The magnetization curve of a spin-½ Heisenberg strip with four sites, one pentagon and one pendant spin per cell

Each cell n ∈ ℤ has spins aₙ, bₙ, cₙ and dₙ of length ½ (ħ = 1), and

H = H₀ − h Sᶻ_total, with H₀ = Σₙ [aₙ·bₙ + aₙ·aₙ₊₁ + 0.25 (bₙ·cₙ + bₙ·dₙ + dₙ·bₙ₊₁)].

Bound M, the ground state's Sᶻ per cell, for h ≥ 0.

Bounds on energies, M and h are rounded outwards (lower ones down, upper ones up). Widths come from the printed bounds.

Let e(h) be the ground-state energy per cell. At h = 0.75, the translates of

K = 0.6 a₁·b₁ + 0.4 a₂·b₂ + a₁·a₂ + 0.25 b₁·c₁ + 0.25 b₁·d₁ + 0.25 d₁·b₂ − 0.4 aᶻ₁ − 0.35 aᶻ₂ − 0.45 bᶻ₁ − 0.3 bᶻ₂ − 0.75 cᶻ₁ − 0.75 dᶻ₁

add up to H. The lowest sectors of K begin at −1.456 for total Sᶻ = 0 (20 states), −1.7721 for 1 (15), −1.766 for 2 (6) and −0.8125 for 3 (1). So e(0.75) ≥ −1.773.

Below, L ≤ e comes in the same way from clusters of up to ten spins, with the best added operator that cancels between translates. These are separate certificates, which are not printed, and L(0.75) = −1.663 improves on the bound from K. A matrix-product state with ⟨H₀⟩ ≤ ε and magnetization m (both rounded safely) gives e ≤ U = ε − hm, rounded up. Reversing all spins shows that M ≥ 0 for h > 0. A ground state at h is a trial state at h′, so (h′ − h)M ≤ U(h) − L(h′), and the best h′ on each side gives the last column. A cluster certificate proves M = 2 for h > 2.642.

h | ε | m | U | L | proved M
0 | −0.9288 | 0.4008 | −0.9288 | −0.973 | within ±0.95
0.25 | −0.8903 | 1 | −1.1403 | −1.164 | 0.66 to 1.05
0.5 | −0.8903 | 1 | −1.3903 | −1.412 | 0.90 to 1.10
0.75 | −0.8903 | 1 | −1.6403 | −1.663 | 0.95 to 1.26
1 | −0.629 | 1.2904 | −1.9194 | −1.954 | 1.02 to 1.59
1.25 | −0.4286 | 1.4713 | −2.2677 | −2.319 | 1.25 to 1.68
1.5 | −0.3143 | 1.5551 | −2.6469 | −2.71 | 1.38 to 1.72
1.75 | −0.216 | 1.6157 | −3.0434 | −3.119 | 1.45 to 1.76
2 | −0.1057 | 1.6745 | −3.4547 | −3.533 | 1.51 to 1.82
2.25 | 0.0382 | 1.742 | −3.8813 | −3.947 | 1.56 to 1.87
2.5 | 0.2678 | 1.8383 | −4.3279 | −4.362 | 1.61 to 1.94
2.75 | 0.6875 | 2 | −4.8125 | −4.8125 | 2

The trial states stay at m ≈ 1 (1/2 of saturation) from h = 0.25 to 0.75, but with U − L up to 0.0237 there, M is held only loosely. The trial state at h = 0.25 has, averaged over n, ⟨aᶻₙ⟩ = 0.072, ⟨bᶻₙ⟩ = −0.055, ⟨cᶻₙ⟩ = 0.491, ⟨dᶻₙ⟩ = 0.492, ⟨aₙ·bₙ⟩ = −0.624, ⟨aₙ·aₙ₊₁⟩ = −0.207, ⟨bₙ·cₙ⟩ = −0.102, ⟨bₙ·dₙ⟩ = −0.069 and ⟨dₙ·bₙ₊₁⟩ = −0.069.

At h = 0.5, the rows 0.25 and 0.75 give (−1.164 + 1.3903)/0.25 ≤ M ≤ (−1.3903 + 1.663)/0.25. That interval depends on the cluster (a run of sites in the order a₁, b₁, c₁, d₁, a₂, …) as follows. The row a₁…b₂ beats the −1.773 of K on the same cluster, because K has only simple weights and no other added operator.

best of up to three clusters of each length, by the sum of both L | L(0.25) | L(0.75) | M(0.5) | width, as a part of saturation | time
a₁…b₂ | −1.279 | −1.772 | 0.44 to 1.53 | 55% | 0.1 s
a₁…c₂ | −1.273 | −1.772 | 0.46 to 1.53 | 54% | 0.1 s
a₁…d₂ | −1.271 | −1.771 | 0.47 to 1.53 | 53% | 0.4 s
a₁…a₃ | −1.165 | −1.665 | 0.90 to 1.10 | 10% | 2 s
first table (up to 10 spins) | −1.164 | −1.663 | 0.90 to 1.10 | 10% | 9 s

The rounded table can't prove an exactly flat plateau, but it limits how wide one can be. A state of magnetization M has ⟨H₀⟩ ≥ L + hM for every row of the first table. To be a ground state it must lie at or below every trial energy, which is possible only between the fields listed here for chosen values of M.

M | ⟨H₀⟩ ≥ | lowest h | highest h
0 | −0.973 | 0 | (−0.8903 + 0.973)/1 ≤ 0.09
1 | −0.912 | (−0.912 + 0.9288)/(1 − 0.4008) ≥ 0.02 | (−0.629 + 0.912)/(1.2904 − 1) ≤ 0.98